Ground state of a quantum graph with one independent loop and nine Dirichlet ends

The wires are AB, BC, BD, BE, CF, EH, FG, GH, AO, AO, CO, DO, DO, EO, FO, GO, HO of length 1. On each, the Hamiltonian is −d²/dx². At an end marked O, ψ = 0. At the vertices A to H, ψ is continuous and its outgoing slopes add up to zero. Bound the lowest level λ₁.

Bounds are rounded outwards (lower ones down, upper ones up), and the tabulated energies are rounded up. Gaps come from the printed bounds.

The total length is 17, and every point has two routes to O that share no wire, so rearrangement onto an interval gives λ₁ ≥ π²/289 ≥ 0.0341.

The torsion function w solves −w″ = 1. Its vertex values, named after the vertices, obey Σ(own − neighbour's)/ℓ = Σℓ/2, summed over a vertex's wires, of lengths ℓ:

6A − 2B = 3
−A + 4B − C − D − E = 2
−2B + 6C − 2F = 3
−2B + 6D = 3
−2B + 6E − 2H = 3
−2C + 6F − 2G = 3
−2F + 6G − 2H = 3
−2E − 2G + 6H = 3

So (A, B, C, D, E, F, G, H) = (52, 87, 76, 52, 76, 72, 71, 72)/46.

wire | ℓ | w, with x from the first end | maximum | ∫w | ∫w²
AB | 1 | 26/23 + 29x/23 − x²/2 | 87/46 at B | 1.5942 | 2.5911
BC | 1 | 87/46 + 6x/23 − x²/2 | 1.9253 at x = 6/23 | 1.8551 | 3.4474
BD | 1 | 87/46 − 6x/23 − x²/2 | 87/46 at B | 1.5942 | 2.5911
BE | 1 | 87/46 + 6x/23 − x²/2 | 1.9253 at x = 6/23 | 1.8551 | 3.4474
CF | 1 | 38/23 + 19x/46 − x²/2 | 1.737 at x = 19/46 | 1.6920 | 2.8650
EH | 1 | 38/23 + 19x/46 − x²/2 | 1.737 at x = 19/46 | 1.6920 | 2.8650
FG | 1 | 36/23 + 11x/23 − x²/2 | 1.680 at x = 11/23 | 1.6377 | 2.6834
GH | 1 | 71/46 + 12x/23 − x²/2 | 1.680 at x = 12/23 | 1.6377 | 2.6834
AO | 1 | 26/23 − 29x/46 − x²/2 | 26/23 at A | 0.6486 | 0.5285
AO | 1 | 26/23 − 29x/46 − x²/2 | 26/23 at A | 0.6486 | 0.5285
CO | 1 | 38/23 − 53x/46 − x²/2 | 38/23 at C | 0.9094 | 1.0559
DO | 1 | 26/23 − 29x/46 − x²/2 | 26/23 at D | 0.6486 | 0.5285
DO | 1 | 26/23 − 29x/46 − x²/2 | 26/23 at D | 0.6486 | 0.5285
EO | 1 | 38/23 − 53x/46 − x²/2 | 38/23 at E | 0.9094 | 1.0559
FO | 1 | 36/23 − 49x/46 − x²/2 | 36/23 at F | 0.8659 | 0.9554
GO | 1 | 71/46 − 24x/23 − x²/2 | 71/46 at G | 0.8551 | 0.9311
HO | 1 | 36/23 − 49x/46 − x²/2 | 36/23 at H | 0.8659 | 0.9554

For a positive function, the least value of −w″/w is a lower bound (Barta), so λ₁ ≥ 1/max w ≥ 0.5193. As a trial state, w gives λ₁ ≤ ∫w/∫w² ≈ 20.558/30.242, at most 0.6798.

Grounding one more vertex (ψ = 0 there) gives a lowest level of at most λ₂. The new torsion function peaks at 13/8 for A, 1.420 for B, 1.523 for C, 13/8 for D, 1.523 for E, 1.717 for F, 1.755 for G and 1.717 for H. With B grounded it has A = 1/2, C = 11/12, D = 1/2, E = 11/12, F = 5/4, G = 4/3, H = 5/4 and peaks on FG and on GH, so Barta gives λ₂ ≥ 0.704.

With more digits, the energy of w is 20.557971/30.241619 ≈ 0.6797907, and its variance is 17/30.241619 − 0.6797907² ≈ 0.100024. Temple's bound is 0.6797907 − 0.100024/(0.704 − 0.6797907), which leaves nothing. Each further step solves −v″ = w and replaces w by v. The table gives its energy and variance, and Temple's bound both with λ₂ ≥ 0.704 and with λ₂ ≥ 1.23, which an exact count of levels proves.

step | upper | variance | lower, with 0.704 | with 1.23 | smaller gap/upper | time so far
1 | 0.679791 | 0.100024 | no bound | 0.4979 | 27% | <1 ms
2 | 0.6665 | 0.0012451 | 0.6332 | 0.6642 | 0.35% | 2 ms
3 | 0.66591 | 6.97×10⁻⁵ | 0.66408 | 0.66578 | 0.020% | 4 ms
4 | 0.6658667 | 7.43×10⁻⁶ | 0.665671 | 0.665853 | 0.0021% | 7 ms